Three different atoms in a one-dimensional trap

Atoms A, B and C of masses 2, 3 and 4 move on a continuous line, each in a harmonic trap with ħ = ω = 1. Pairs repel by gδ(x − x′), with g(AB) = 5, g(AC) = 2 and g(BC) = 2. E is the third level of even parity of the internal motion, without the centre of mass's ½.

Bounds are rounded outwards (lower ones down, upper ones up). Gaps come from the printed numbers.

In mass-scaled coordinates this is a plane oscillator, where a pair of reduced mass μ makes a δ line of strength γ = g√μ: 5√(6/5) = 5.4772 for AB, 2√(4/3) = 2.3094 for AC and 2√(12/7) = 2.6186 for BC. Each ordering fills a wedge of angle φ, with cos²φ = (6/5) × (4/3)/2² = 2/5 (50.768°) for BAC, cos²φ = (6/5) × (12/7)/3² = 8/35 (61.439°) for ABC and cos²φ = (4/3) × (12/7)/4² = 1/7 (67.792°) for ACB. Free levels are 1, 3, 3, 3, 5, 5, 5, 5, …, and hard cores on all three pairs give 1 + 180°/50.768° in BAC, so 3 ≤ E ≤ 4.546.

In the free states with (2, 0), (1, 1) and (0, 2) quanta along and across AB, √π V = 5.4772 × [[1, 0, 0], [0, 0, 0], [0, 0, 1/2]] + 2.3094 × [[17/50, 0.0693, 9/25], [0.0693, 18/25, 0.2771], [9/25, 0.2771, 11/25]] + 2.6186 × [[0.3498, 0.0933, 0.2645], [0.0933, 0.5290, −0.3902], [0.2645, −0.3902, 0.6212]] ≈ [[7.178, 0.404, 1.524], [0.404, 3.048, −0.382], [1.524, −0.382, 5.381]], with eigenvalues 2.870, 4.683 and 8.054, so first order estimates 3 + 4.683/√π = 5.642, beyond even the hard-core value.

Weinstein weakens each line by letting it act on only n Hermite modes. With G their free resolvent, each negative eigenvalue of 1/γ + G(ε) is a level lifted above ε. Take ε = 3.34 and the mode exp(−x²/2), which leaves 2.84 for the motion across. On one line G = Γ(−1.17)/2Γ(−0.67) = −0.7044. Between lines √π G = Σⱼ C(2j, j) 4⁻ʲ cos²ʲφ/(2j + 1 − ε):
AB and AC: −1/2.34 − (1/5)/0.34 + (3/50)/1.66 + (1/50)/3.66 + (7/1000)/5.66 + …, so the whole series gives G = −0.5485
AB and BC: −1/2.34 − (4/35)/0.34 + (24/1225)/1.66 + (32/8575)/3.66 + 0.000746/5.66 + …, so G = −0.4234
AC and BC: −1/2.34 − (1/14)/0.34 + (3/392)/1.66 + (5/5488)/3.66 + 0.000114/5.66 + …, so G = −0.3569.
On AB, AC and BC, 1/γ + G = [[0.1826 − 0.7044, −0.5485, −0.4234], [−0.5485, 0.4330 − 0.7044, −0.3569], [−0.4234, −0.3569, 0.3819 − 0.7044]], with eigenvalues −1.28, −0.0033 and 0.167. Of four free levels under 3.34, two can stay, so E ≥ 3.34. At 3.39, [[−0.405, −0.500, −0.394], [−0.500, −0.155, −0.337], [−0.394, −0.337, −0.206]] lifts one of four, too few.

Rayleigh–Ritz with polynomials in each wedge's polar coordinates gives upper bounds. Gaps are relative to the shift from 3, about 1.02.
n | trial functions | lower | upper | gap | time
1 | hard cores | 3.34 | 4.55 | 119% | 0.13 s
2 | 19 | 4.012 | 4.108 | 9.4% | 0.14 s
4 | 61 | 4.01626 | 4.01644 | 0.018% | 0.17 s
8 | 127 | 4.016384 | 4.016421 | 0.0036% | 0.23 s
16 | 271 | 4.016409 | 4.016421 | 0.0012% | 0.44 s
32 | 433 | 4.0164173 | 4.0164209 | 0.00035% | 1.1 s
So 4.0164173 ≤ E ≤ 4.0164209. Eight modes give 3.821 without AB (whose trial ⟨V⟩ is 0.132), 3.823 without AC (whose trial ⟨V⟩ is 0.174) and 3.901 without BC (whose trial ⟨V⟩ is 0.060).

The same methods enclose the other low levels of this symmetry.
level | free | bounds (lower at n = 8) | all cores hard
lowest | 1 | [2.9194, 2.9207] | 1 + 180°/67.792° ≈ 3.655 in ACB
second | 3 | [3.630227, 3.630245] | 1 + 180°/61.439° ≈ 3.930 in ABC
fourth | 3 | [4.7917, 4.7962] | 3 + 180°/67.792° ≈ 5.655 in ACB
fifth | 5 | [5.557366, 5.557382] | 3 + 180°/61.439° ≈ 5.930 in ABC
sixth | 5 | [5.648827, 5.648880] | 1 + 360°/67.792° ≈ 6.310 in ACB

Scaling all couplings:
g(AB), g(AC), g(BC) | lower at n = 16 | upper
0.5, 0.2, 0.2 | 3.2327190 | 3.2327216
2.5, 1, 1 | 3.744740 | 3.744755
10, 4, 4 | 4.2348700 | 4.2348749
50, 20, 20 | 4.4743869 | 4.4743874